CO¹³⁺ at a bond length of 0.15: from a local energy fitted at a few configurations to a proof

An electron moves around two fixed nuclei on the z axis: A, of charge 8, at z = −0.075, and B, of charge 6, at z = 0.075. Its distances are a from A and b from B. E is the ground-state energy. In atomic units, without the constant Coulomb energy between A and B,
  H = −∇²/2 + V, with V = −8/a − 6/b.
A large variational calculation gives E ≈ −70.5995 (computed), and the continuum starts at 0. The task is to prove a lower bound without a basis set.

Use the prolate spheroidal coordinates λ = 20(a + b)/3 and μ = 20(a − b)/3, and let p = λ² − μ², so that λ ≥ 1, −1 ≤ μ ≤ 1 and V = 80μ/(3p) − 560λ/(3p). The lowest state is unique and has no nodes, so it is a function of λ and μ. With Δ = ∇²,
  |∇λ|² = 1600(λ² − 1)/(9p), |∇μ|² = 1600(1 − μ²)/(9p), ∇λ·∇μ = 0, Δλ = 3200λ/(9p), Δμ = −3200μ/(9p).

The local energy of φ = exp(−S) is
  W = Hφ/φ = V + ΔS/2 − |∇S|²/2.
For any state ψ of this form, integration by parts gives ⟨ψ|H − W|ψ⟩ = ∫|∇ψ − ψ∇φ/φ|²/2 ≥ 0, so E ≥ inf W (Barta's inequality). Here S must be finite inside the region. It may have cusps, but no kink across a surface, which would add a delta function to W. It is easy to choose the coefficients that maximize the lowest W on a sample of configurations, but that proves nothing, since the optimum tends to push W down wherever it is not sampled. So minimize W numerically to find a counterexample, a simple configuration where W is lower, add it to the sample, and optimize again. The coefficients are rounded one at a time, optimizing the rest again. Rounding can lower W a little. The final bound is a round number just below inf W, and its gap to E comes from the printed numbers. Where W can diverge, the constraint is that its leading coefficient is not negative. Limits are for ε → 0⁺.

Take S = αλ + βμ + γμ²/(5 + λ) + δμ²/(1 + λ), for which
  ∂S/∂λ = α − δμ²/(1 + λ)² − γμ²/(5 + λ)²,
  ∂S/∂μ = β + 2δμ/(1 + λ) + 2γμ/(5 + λ),
  ΔS = 3200αλ/(9p) − 3200βμ/(9p) + 3200δ(1 − μ²)/(9p(1 + λ)) − 6400δμ²/(9p(1 + λ)) − 3200δλμ²/(9p(1 + λ)²) + 3200δμ²(λ² − 1)/(9p(1 + λ)³) + 3200γ(1 − μ²)/(9p(5 + λ)) − 6400γμ²/(9p(5 + λ)) − 3200γλμ²/(9p(5 + λ)²) + 3200γμ²(λ² − 1)/(9p(5 + λ)³).
The last two terms of S were picked by scanning about 30 simple ones, with constants sized from the variational wave function. That scan already optimized S over all configurations, and proved E ≥ −72.7 with
  S = 0.834λ + 0.17μ − 1.45μ²/(5 + λ) + 0.23μ²/(1 + λ).
Here the coefficients are found again from a sample, and the known optimum's gap to E sets how finely to round, and when to stop.

Begin with a sample of typical configurations, drawn at random from the variational wave function and moved to the nearest points of a coarse grid:
  λ = 1.2, μ = 0 (in the midplane): W ≈ −155.6 + 148.1α + 19.91γ + 56.12δ − (5.212α)² − (7.857β)²
  λ = 2, μ = −1 (on the axis, 0.075 from A): W ≈ −133.3 + 118.5α + 59.26β − 18.83γ − 46.09δ − (9.428α − 0.1924γ − 1.048δ)²
  λ = 2, μ = −0.5 (0.11 from A): W ≈ −103.1 + 94.81α + 23.7β + 1.313γ + 2.634δ − (8.433α − 0.04302γ − 0.2342δ)² − (4.216β − 0.6023γ − 1.405δ)²
  λ = 4, μ = −0.5 (0.26 from A): W ≈ −48.3 + 45.1α + 5.64β + 0.232γ + 0.451δ − (9.2α − 0.0284γ − 0.092δ)² − (2.06β − 0.229γ − 0.411δ)²
  λ = 1, μ = 0.5 (between A and B, 0.038 from B): W ≈ −231 + 237α − 119β + 8.23γ + 14.8δ − (9.43β + 1.57γ + 4.71δ)²

Round 1. The best coefficients for the sample are about δ = 3.7, γ = −8.92, β = 0.021 and α = 0.831, and the lowest W in it is then −68.5. That is above the computed E, so W must be lower somewhere else.
A counterexample is λ = 1, μ = ε − 1 (at A), where
  εW → 800α/9 + 800β/9 − 2600γ/81 − 1000δ/9 − 320/3.
With these coefficients that is −160, so W → −∞. Add it to the sample.

Round 2. The best coefficients for the sample are about δ = 0.28, γ = −1.21, β = 0.263 and α = 0.8501, and the lowest W in it is then −70.4. That is above the computed E, so W must be lower somewhere else.
A counterexample is λ = 1 + ε, μ = 1 (at B), where
  εW → 800α/9 − 800β/9 − 2600γ/81 − 1000δ/9 − 80.
With these coefficients that is −20, so W → −∞. Add it to the sample.

Round 3. The best coefficients for the sample are about δ = −0.21, γ = −0.2, β = 0.27 and α = 0.837, and the lowest W in it is then −71.2.
A counterexample is λ = 1.1, μ = 1 (on the axis, 0.0075 from B), where
  W ≈ −850.79 + 931.22α − 846.56β − 301.8γ − 998.21δ − (9.4281α − 0.25338γ − 2.1379δ)².
With these coefficients that is −100.4. Add it to the sample.

Round 4. The best coefficients for the sample are about δ = −0.27, γ = −0.085, β = 0.266 and α = 0.84, and the lowest W in it is then −71.5.
A counterexample is λ = 1.5, μ = 1 (on the axis, 0.038 from B), where
  W ≈ −202.67 + 213.33α − 142.22β − 48.163γ − 136.53δ − (9.4281α − 0.22315γ − 1.5085δ)².
With these coefficients that is −90.0. Add it to the sample.

Round 5. The best coefficients for the sample are about δ = 0.17, γ = −1.3, β = 0.156 and α = 0.802, and the lowest W in it is then −72.1.
A counterexample is λ = 1, μ = −0.7 (between A and B, 0.023 from A), where
  W ≈ −402.6 + 348.6α + 244β − 32.05γ − 124.6δ − (9.428β − 2.2γ − 6.6δ)².
With these coefficients that is −74.8. Add it to the sample.

Round 6. The best coefficients for the sample are about δ = 0.19, γ = −1.37, β = 0.164 and α = 0.807, and the lowest W in it is then −72.1.
A counterexample is λ = 1.3, μ = −0.5 (0.060 from A), where
  W ≈ −177.8 + 160.5α + 61.73β + 3.973γ + 7.585δ − (6.526α − 0.04111γ − 0.3084δ)² − (6.804β − 1.08γ − 2.958δ)².
With these coefficients that is −74.0. Add it to the sample.

Round 7. The best coefficients for the sample are about δ = 0.22, γ = −1.5, β = 0.19 and α = 0.824, and the lowest W in it is then −72.3.
A counterexample is λ = 1.6, μ = −0.2 (0.11 from A), where
  W ≈ −120.63 + 112.87α + 14.109β + 9.3179γ + 23.46δ − (7.418α − 0.0068117γ − 0.043893δ)² − (5.8191β − 0.35268γ − 0.89525δ)².
With these coefficients that is −73.2. Add it to the sample.

Round 8. The best coefficients for the sample are about δ = 0.2, γ = −1.36, β = 0.163 and α = 0.823, and the lowest W in it is then −72.3.
A counterexample is λ = 1.6, μ = −0.6 (0.075 from A), where
  W ≈ −143.03 + 129.29α + 48.485β − 1.8902γ − 6.7898δ − (7.9392α − 0.065613γ − 0.4228δ)² − (5.0851β − 0.92457γ − 2.347δ)².
With these coefficients that is −72.9. Add it to the sample.

Round 9. The best coefficients for the sample are about δ = 0.22, γ = −1.44, β = 0.176 and α = 0.831, and the lowest W in it is then −72.4.
A counterexample is λ = 2, μ = 1 (on the axis, 0.075 from B), where
  W ≈ −115.56 + 118.52α − 59.259β − 18.832γ − 46.091δ − (9.4281α − 0.19241γ − 1.0476δ)².
With these coefficients that is −72.63. Add it to the sample.

Round 10. The best coefficients for the sample are about δ = 0.22, γ = −1.44, β = 0.173 and α = 0.83, and the lowest W in it is then −72.4.
A counterexample is λ = 1.7, μ = −0.4 (0.098 from A), where
  W ≈ −120.147 + 110.704α + 26.048β + 4.72499γ + 11.1124δ − (7.84465α − 0.0279604γ − 0.172173δ)² − (5.22976β − 0.624449γ − 1.54956δ)².
With these coefficients that is −72.68. Add it to the sample.

Round 11. The best coefficients for the sample are about δ = 0.23, γ = −1.43, β = 0.163 and α = 0.835, and the lowest W in it is then −72.5.
No configuration is much lower now. With S = 0.835λ + 0.163μ − 1.43μ²/(5 + λ) + 0.23μ²/(1 + λ), the inequality W ≥ −72.7, with its denominators cleared, was verified rigorously for all configurations by Bernstein subdivision. That proves E ≥ −72.7, which leaves a gap of 2.1 to the computed E. This bound is the same as the one that the scan had already proved. Without rounding, the lowest W in the sample could reach −72.5 (computed). So no coefficients can give more than about that, and the rest of the gap needs more terms.